Casimir bounds for spins 2 on a truncated tetrahedron

All 12 sites have spin s = 2. H = Σ J Sᵢ·Sⱼ over 18 bonds:
J = 3 on 1–2, 3–9, 4–5, 6–12, 7–8, 10–11
J = 2 on 1–11, 1–12, 2–3, 2–4, 3–4, 5–6, 5–7, 6–7, 8–9, 8–10, 9–10, 11–12
Bound E₀, the lowest of its 2.4×10⁸ energies, by splitting H into solvable pieces.

Bounds are rounded outwards (lower ones down, upper ones up). Gaps, the slack and its shares come from the printed numbers.

If H is a sum of pieces, E₀ is at least the sum of their lowest eigenvalues. S(A) sums the spins on the sites A, so S(A)² = Σ s(s+1) + 2Σ Sᵢ·Sⱼ. Two such spins of sizes a and b, coupled to c (written a ⊗ b → c), have S(A)·S(B) = [c(c+1) − a(a+1) − b(b+1)]/2. Images are under the 24 symmetries generated by (3 4)(5 9)(6 10)(7 8)(11 12), (1 2)(3 11)(4 12)(5 6)(9 10) and (1 3 10)(2 9 11)(4 8 12)(5 7 6).

Minimizing each bond, E₀ ≥ −6×3×2×(2 + 1) − 12×2×2×(2 + 1) = −252. That would need S₁·S(2,11,12) = −3×6 = −18, below its minimum −14.

A star is a site with some of its neighbours. A linear program shares the couplings among stars:
  S₁·S(2,11,12) ≥ −2×(6 + 1) = −14 [12 images]
  S₁·S₂ ≥ −2×(2 + 1) = −6; likewise S₃·S₉, S₄·S₅, S₆·S₁₂, S₇·S₈ and S₁₀·S₁₁
Pairs in several pieces get their full J: 3×1 = 3 on 1–2; 2×1 = 2 on 1–11 (and pairs equivalent by symmetry). So E₀ ≥ −12×14 − 6×6 = −204. No weights do better: ⟨Sᵢ·Sⱼ⟩ = −6 on 1–2, 3–9, 4–5, 6–12, 7–8, 10–11; −4 on 1–11, 1–12, 2–3, 2–4, 3–4, 5–6, 5–7, 6–7, 8–9, 8–10, 9–10, 11–12 obeys all such inequalities at this energy. But it makes S(1,11,12)² = 18 + 2×(−3×4) = −6, below its minimum 0.

Adding triangles:
  S(1,11,12)² ≥ 0; likewise S(2,3,4)², S(5,6,7)² and S(8,9,10)²
  3 S₁·S₂ ≥ −3×2×(2 + 1) = −18; likewise S₃·S₉, S₄·S₅, S₆·S₁₂, S₇·S₈ and S₁₀·S₁₁
Subtract the squares' s(s+1) terms, 12×6 = 72. So E₀ ≥ −6×18 − 72 = −180.

S(A)², S(B)² and S(A)·S(B) commute, so mixed pieces are solvable too, bonded or not:
  −0.26 S(1,2)·S(3,4,11,12) + 0.29 S(1,2)² + 0.04 S(3,4,11,12)² is least at 0 ⊗ 0 → 0: −0.26×0 + 0.29×0 + 0.04×0 = 0 [6 images]
  −0.01 S(1,2)·S(3,7,8,9) + 0.005 S(1,2)² + 0.005 S(3,7,8,9)² is least at 0 ⊗ 0 → 0: −0.01×0 + 0.005×0 + 0.005×0 = 0 [24 images]
  −0.05 S(1,5,9)·S(2,3,4) + 0.01 S(1,5,9)² + 0.045 S(2,3,4)² is least at 0 ⊗ 0 → 0: −0.05×0 + 0.01×0 + 0.045×0 = 0 [4 images]
  1.02 S₁·S(2,11,12) + 0.205 S(2,11,12)² is least at 2 ⊗ 4 → 2: 1.02×(−10) + 0.205×20 = −6.1 [12 images]
  −0.1 S(1,2)·S(3,9) + 0.045 S(1,2)² + 0.045 S(3,9)² is least at 0 ⊗ 0 → 0: −0.1×0 + 0.045×0 + 0.045×0 = 0 [12 images]
Pairs in several pieces get their full J: 2×1.02 + 0.58 + 4×0.09 + 12×0.01 − 2×0.05 = 3 on 1–2; 0.41 + 2×0.01 − 2×0.01 − 0.05 − 0.1 − 0.26 = 0 on 1–3; 0.08 + 0.02 + 2×0.01 − 2×0.01 − 0.1 = 0 on 1–5; 0.08 − 8×0.01 = 0 on 1–7; 2×1.02 + 0.41 + 0.09 + 0.08 + 2×0.01 − 2×0.01 − 0.1 − 2×0.26 = 2 on 1–11 (and pairs equivalent by symmetry). Subtract the squares' s(s+1) terms, 15.36×6 = 92.16. So E₀ ≥ −12×6.1 − 92.16 = −165.36.

Any state's mean energy bounds E₀ from above. A collinear state with 2, 3, 5, 6, 8, 11 down frustrates 1–12, 2–3, 5–6, 9–10 and gives −6×12 − 8×8 + 4×8 = −104. In a coupled state Sᵢ acts as gᵢS(A) (projection theorem), with g = 1 at first. Joining A to B adds the energy K times the product S(A)·S(B), where K = Σ J gᵢgⱼ over the bonds between them:
  Align S(1,4) to 4: g = 1/2.
  Align S(2,5) to 4: g = 1/2.
  Align S(7,12) to 4: g = 1/2.
  Align S(8,11) to 4: g = 1/2.
  S₃ with S₉, 2 ⊗ 2 → 0: product (0 − 6 − 6)/2 = −6, K = 3, energy −18.
  S(8,11) with S₁₀, 4 ⊗ 2 → 2: product (6 − 20 − 6)/2 = −10, K = 2×(1/2) + 3×(1/2) = 2.5, energy −25; g scales by (20 − 10)/6 = 5/3 and −2/3.
  S(1,4) with S(2,5), 4 ⊗ 4 → 0: product (0 − 20 − 20)/2 = −20, K = 2×3×(1/2)×(1/2) + 2×(1/2)×(1/2) = 2, energy −40.
  S₆ with S(8,10,11), 2 ⊗ 2 → 4: product (20 − 6 − 6)/2 = 4, K = 0, energy 0; g scales by 1/2 and 1/2.
  S(6,8,10,11) with S(7,12), 4 ⊗ 4 → 0: product (0 − 20 − 20)/2 = −20, K = 2×(1/2)×(1/2) + 3×(1/2)×(1/2) + 3×(5/12)×(1/2) + 2×(5/12)×(1/2) = 55/24, energy −275/6.
So E₀ ≤ −18 − 25 − 40 − 275/6 = −773/6, with S = 0.

method | certified E₀ | relative gap to −146.65
18 bonds | ≥ −252.00 | 72%
+ 48 stars | ≥ −204.00 | 39%
+ 4 triangles | ≥ −180.00 | 23%
58 pieces as above | ≥ −165.36 | 13%
best mixed pieces found on pairs, ≤ 6 connected sites, stars or bicliques (<0.1 s) | ≥ −164.87 | 12%
SDP, ⟨O†O⟩ ≥ 0 for O linear in the spins (5 moments, <0.1 s) | ≥ −180.01 | 23%
SDP, O quadratic (117 moments, 0.2 s) | ≥ −150.90 | 2.9%
collinear | ≤ −104.00 | 29%
coupled | ≤ −128.83 | 12%
matrix-product state (80 multiplets kept, S = 0, 4 s) | ≤ −146.65 | 0

Uncertified ⟨Sᵢ·Sⱼ⟩, averaged over images, in the matrix-product state (coupled state in brackets): −5.25 (−5.03) on 1–2, −2.17 (−1.60) on 1–11. The last split's slack, −146.65 + 165.36 = 18.71, divides among its pieces by how far their means in that state (from unrounded correlations) exceed their minima:
piece | mean | minimum | share with images
1.02 S₁·S(2,11,12) + 0.205 S(2,11,12)² | −5.505 | −6.1 | 38%
−0.26 S(1,2)·S(3,4,11,12) + 0.29 S(1,2)² + 0.04 S(3,4,11,12)² | 1.13 | 0 | 36%
−0.05 S(1,5,9)·S(2,3,4) + 0.01 S(1,5,9)² + 0.045 S(2,3,4)² | 0.54 | 0 | 12%
−0.1 S(1,2)·S(3,9) + 0.045 S(1,2)² + 0.045 S(3,9)² | 0.17 | 0 | 11%
−0.01 S(1,2)·S(3,7,8,9) + 0.005 S(1,2)² + 0.005 S(3,7,8,9)² | 0.023 | 0 | 3%